Grand potential of free fermions on a two-dimensional net with coordination 3, 4, 5 and 6 at T = 1/4

The infinite net has sites A, B, C and D in each cell (r₁,r₂). The bonds are A–B, A–B(−1,0), A–C(0,−1), B–C, B–C(1,0), B–D, B–D(0,−1), C–D, C–D(−1,0) and their translates, where a bare letter means cell 0. Spinless fermions hop with the one-particle matrix h, whose elements are −1 on every bond, at zero chemical potential. With Boltzmann's constant 1, bound W = −T ln 2 − Ω, where Ω is the grand potential per site.

Bounds are rounded outwards (lower ones down, upper ones up), and the gaps between them come from the printed numbers.

Over h's eigenvalues ε, Ω = ⟨ε⟩/2 − T⟨ln 2cosh(ε/2T)⟩. So W is the mean of g(x) = (1/4) ln cosh(2√x) over the spectrum of x = h². As a sum of T ln(1 + x/ν²) over Matsubara frequencies ν, g has derivatives of alternating sign. The absolute entries of h map the site weights (3, 5, 5, 4) to (15, 24, 21, 20), at most 5 times as much, so x ≤ 25.

Summing the squares in a row of hᵏ gives the diagonal of h²ᵏ.
At A, h²: 3×1² = 3; h⁴: 3² + 3×2² + 8×1² = 29; h⁶: 2×10² + 9² + 2×4² + 2×3² + 7×2² + 14×1² = 373; h⁸: 29² + 28² + 2×25² + 2×18² + 2×17² + 2×16² + 2×14² + 2×7² + 5×6² + 2×5² + 3×4² + 6×3² + 15×2² + 6×1² = 5501.
At B, h²: 6×1² = 6; h⁴: 6² + 5×2² + 8×1² = 64; h⁶: 2×12² + 11² + 2×10² + 9² + 5×4² + 4×3² + 10×2² + 8×1² = 854; h⁸: 64² + 2×34² + 32² + 2×31² + 2×20² + 2×19² + 2×18² + 2×16² + 10² + 2×8² + 4×7² + 7×6² + 8×5² + 4² + 4×3² + 10×2² + 4×1² = 13008.
At C, h²: 5×1² = 5; h⁴: 5² + 5×2² + 8×1² = 53; h⁶: 2×12² + 2×10² + 9² + 5×4² + 2×3² + 11×2² + 8×1² = 719; h⁸: 53² + 4×31² + 28² + 2×20² + 4×19² + 2×17² + 2×8² + 4×7² + 3×6² + 8×5² + 4² + 8×3² + 9×2² + 4×1² = 11019.
At D, h²: 4×1² = 4; h⁴: 4² + 3×2² + 12×1² = 40; h⁶: 11² + 2×10² + 9² + 3×4² + 4×3² + 8×2² + 14×1² = 532; h⁸: 40² + 32² + 2×25² + 8×19² + 4×14² + 10² + 2×7² + 3×6² + 10×5² + 4² + 6×3² + 8×2² + 6×1² = 8210.

For k = 0, 1, …, the moments mₖ = ⟨xᵏ⟩ begin 1, 9/2, 93/2, 1239/2, 18869/2, 313299/2, 5518947/2, 101333101/2. The means of (25 − x)xᵏ begin 41/2, 66, 543, 6053, 79213, 1156764.

A Gauss, Radau or Lobatto rule replaces the spectrum by a few weighted nodes with the same moments up to order K, fixing none, one or both ends of x's range as nodes. The others are the roots of a polynomial that is orthogonal under the weight which vanishes at those ends. The rule integrates a Hermite interpolant of g, whose remainder has one sign, so rules with a node at 0 give lower bounds and the others upper bounds.
K = 1: Lobatto gives (41/50) g(0) + (9/50) g(25), so W ≥ 0.418.
   Gauss gives g(9/2), so W ≤ 0.888.
K = 2: Radau gives (35/62) g(0) + (27/62) g(31/3), so W ≥ 0.624.
   Radau gives 0.9412 g(132/41) + (105/1786) g(25) ≈ 0.6815 + 0.1368, so W ≤ 0.819.
K = 3: Lobatto gives 0.4991 g(0) + 0.4783 g(181/22) + (139/6150) g(25) ≈ 0 + 0.6031 + 0.0526, so W ≥ 0.655.
   Gauss, from the roots of 35x² − 547x + 834, gives 0.7716 g(1.712) + 0.2284 g(13.92) ≈ 0.3721 + 0.3865, so W ≤ 0.759.
K = 4: Radau, from the roots of 417x² − 9099x + 36616, gives 0.4113 g(0) + 0.4664 g(5.322) + 0.1223 g(16.50) ≈ 0 + 0.457 + 0.227, so W ≥ 0.684.
   Radau, from the roots of 13551x² − 176497x + 209298, gives 0.70732 g(1.3195) + 0.2821 g(11.71) + 0.01059 g(25) ≈ 0.285 + 0.434 + 0.025, so W ≤ 0.744.
K = 5: Lobatto, from the roots of 104649x² − 1941279x + 6373850, gives 0.37255 g(0) + 0.45134 g(4.263) + 0.17053 g(14.287) + 0.0055798 g(25) ≈ 0 + 0.3878 + 0.2927 + 0.0130, so W ≥ 0.693.
   Gauss, from the roots of 45183x³ − 1258086x² + 8221321x − 6485814, gives 0.6187 g(0.9120) + 0.3131 g(8.573) + 0.06815 g(18.36) ≈ 0.192 + 0.404 + 0.134, so W ≤ 0.730.

Gaps are relative to the last row's midpoint, W ≈ 0.716, and some odd K are skipped.
K | W ≥ | W ≤ | gap/W
6 | 0.704 | 0.727 | 3.2%
7 | 0.707 | 0.722 | 2.1%
8 | 0.7112 | 0.7200 | 1.2%
10 | 0.7138 | 0.7176 | 0.53%
12 | 0.7149 | 0.7166 | 0.24%
14 | 0.71531 | 0.71606 | 0.10%
16 | 0.71549 | 0.71584 | 0.049%
18 | 0.71557 | 0.71574 | 0.024%
20 | 0.715615 | 0.715688 | 0.010%
These rules and 20 exact moments took 0.3 s. The high-temperature series begins 9/4 − 31/2 + 3304/15 − 1283092/315 ≈ −3866, with growing terms. Over a range of T, K = 8 gives:
T | W ≥ | W ≤
1 | 0.425276 | 0.425282
1/2 | 0.59295 | 0.59370
1/4 | 0.7112 | 0.7200
1/8 | 0.776 | 0.801
1/16 | 0.809 | 0.844

Now reverse the hopping's sign on the bond A–B and its translates.
At A, h²: 3×1² = 3; h⁴: 3² + 2² + 8×1² = 21; h⁶: 8² + 7² + 6² + 2×2² + 16×1² = 173.
At B, h²: 6×1² = 6; h⁴: 6² + 2×2² + 8×1² = 52; h⁶: 2×10² + 2×9² + 8² + 6² + 4² + 8×2² + 12×1² = 522.
At C, h²: 5×1² = 5; h⁴: 5² + 3×2² + 8×1² = 45; h⁶: 3×10² + 8² + 7² + 4² + 10×2² + 10×1² = 479.
At D, h²: 4×1² = 4; h⁴: 4² + 2×2² + 12×1² = 36; h⁶: 10² + 2×9² + 8² + 4² + 8×2² + 18×1² = 392.
The moments become 1, 9/2, 77/2, 783/2, 8917/2, 110699/2, …, first differing at m₂. With the same K for both models, it takes K = 6 to prove that this lowers Ω, by W ≥ 0.730 against the old bound, W ≤ 0.727.